A donor in a flat parabolic dot

The confinement has ω_x = 1 and ω_y = 4. In effective atomic units and without spin, H = ½p² + ½x² + 8y² − 1/r. Enclose E, the lowest level with even parity under x → −x and odd parity under y → −y, in the 2D continuum.

Bounds, including intermediate ones, are rounded outwards (lower ones down, upper ones up). Gaps and percentages come from the printed numbers.

Expanded, H = H₀ − 1/r with H₀ = ½p² + ½x² + 8y². Its normal modes have Ω = 1 along x; Ω = 4 along y, with one quantum of 4 for the odd parity. So its spectrum in the sector starts at E₀ = 6.5.

Dropping the harmonic terms leaves the Coulomb level n = 3/2, so E ≥ −2/9. Giving 0.12p² to the attraction puts its level n = 3/2 at −(2/9)/0.24. Then H₀ − 0.12p² starts at 6.5·√0.76 ≥ 5.666. Together, E ≥ 4.740. From above, the trial function r e^(−λr) with n, abs(m) = 3/2, 1 has ⟨H⟩ = 0.5λ² − (2/3)λ + 30.625/λ², and λ = 3 gives E ≤ 5.903.

To prove E ≥ ε, show that H − ε has no negative eigenvalue. For a share t of the kinetic energy, write H − ε = [t(p² + λ²)/2 − 1/r] + W. The bracket is diagonal in the Sturmians, which are Coulomb functions with the common exponent λ and ⟨1/r⟩ = 1. Its entries are tλn − 1, with n = radial nodes + |m| + ½, so only the first few are negative. If W ≥ 0, then W ≥ WP(PWP)⁻¹PW for any projector P (Aronszajn), and with P on a few Sturmians that leaves a finite matrix. For one function φ, with w = ⟨s, Wφ⟩ on each Sturmian s, the determinant changes sign, so that one negative eigenvalue is lifted, if ⟨φ, Wφ⟩ + Σw²/(tλn − 1) < 0. Sturmians left out of a table have w = 0.

Take t = 0.169, λ = 3.5 and ε = 4.889. Then H₀ − 0.0845p² starts at 6.5·√0.831 ≥ 5.9253. That is at least ε + tλ²/2 = 5.924125, so W ≥ 0. For the single Sturmian φ with n, abs(m) = 3/2, 1,
  Wφ = [4.36275/r − 11.014 + ½x² + 8y²]φ.
The table has each operator's element between s and φ at λ = 1. By scaling, w is their sum with the weights −11.014/3.5 ≈ −3.1469, 0.5/3.5³ ≈ 0.011662 and 8/3.5³ ≈ 0.18659, plus 4.36275 for s = φ.
s (n, abs(m)) | overlap | x² | y² | w | tλn − 1 | w²/(tλn − 1)
3/2, 1 | 3/2 | 15/8 | 45/8 | 0.7138 | −0.11275 | −4.519
5/2, 1 | −√3/2 | −15√3/8 | −45√3/8 | 0.8695 | 0.47875 | 1.579
7/2, 1 | 0 | 15√6/16 | 45√6/16 | 1.312 | 1.07025 | 1.608
7/2, 3 | 0 | 21√10/16 | −21√10/16 | −0.7260 | 1.07025 | 0.4925
9/2, 1 | 0 | −3√10/16 | −9√10/16 | −0.3388 | 1.66175 | 0.06908
9/2, 3 | 0 | −3√70/16 | 3√70/16 | 0.2744 | 1.66175 | 0.04531
The last column and ⟨φ, Wφ⟩ = 0.7138 add up to −0.011 < 0. That lifts the bracket's only negative entry, so E ≥ 4.889.

Now P takes all Sturmians with n ≤ N. The upper bound is Rayleigh–Ritz's in the same shells, with its own λ, and both are checked in interval arithmetic.
N | functions | λ | t | lower | upper | gap/binding | seconds, given λ
3/2 | 1 | 3.5 | 0.169 | 4.89 | 5.91 | 0.66 | 0.02
5/2 | 2 | 5 | 0.1002 | 4.910 | 5.41 | 0.32 | 0.02
7/2 | 4 | 4 | 0.1375 | 4.936 | 5.09 | 0.10 | 0.04
11/2 | 9 | 4 | 0.136 | 4.9538 | 4.976 | 0.014 | 0.03
15/2 | 16 | 6 | 0.07228 | 4.9593 | 4.9632 | 0.0025 | 0.04
21/2 | 30 | 6 | 0.07224 | 4.960330 | 4.96054 | 1.4e-4 | 0.05
29/2 | 56 | 8 | 0.04363 | 4.9603920 | 4.9604016 | 6.2e-6 | 0.08
41/2 | 110 | 8 | 0.043 | 4.960399306 | 4.960399372 | 4.3e-8 | 0.05
The binding energy obeys 1.539600628 ≤ E₀ − E ≤ 1.539600694, and relative gaps use its lower end. The earlier lower bounds fall short of the best upper one by 337% (free atom), 14% (shared kinetic energy) and 4.6% (one-function projection).

Keeping only the lowest angular momenta, at N = 21/2 and the same λ, with t searched afresh:
max abs(m) | its weight in ψ at N = 41/2 (uncertified) | lower | upper
1 | 0.92306 | 4.928 | 5.28
3 | 0.07025 | 4.9576 | 5.007
5 | 0.00608 | 4.96007 | 4.9672
7 | 5.6e-4 | 4.96030 | 4.96133

The best Ritz function's moments (uncertified), with the first trial's in brackets, are ⟨1/r⟩ ≈ 1.65 (2.00), ⟨x²⟩ ≈ 0.303 (0.139) and ⟨y²⟩ ≈ 0.343 (0.417).

Other levels, bounded the same way:
sector | level | lower | upper | level − E ≥ | ≤
even in x, even in y | 1 | −1.0894 | −1.0893 | −6.0498 | −6.0496
odd in x, even in y | 1 | 2.3934 | 2.3935 | −2.5670 | −2.5668
odd in x, odd in y | 1 | 6.5847 | 6.5848 | 1.6243 | 1.6245

Varying a factor on the confining frequencies:
factor | E₀ | binding at least | at most
0.3 | 1.95 | 0.8950 | 0.8951
0.7 | 4.55 | 1.3067 | 1.3069
1 | 6.5 | 1.5396 | 1.5397
1.4 | 9.1 | 1.8005 | 1.8006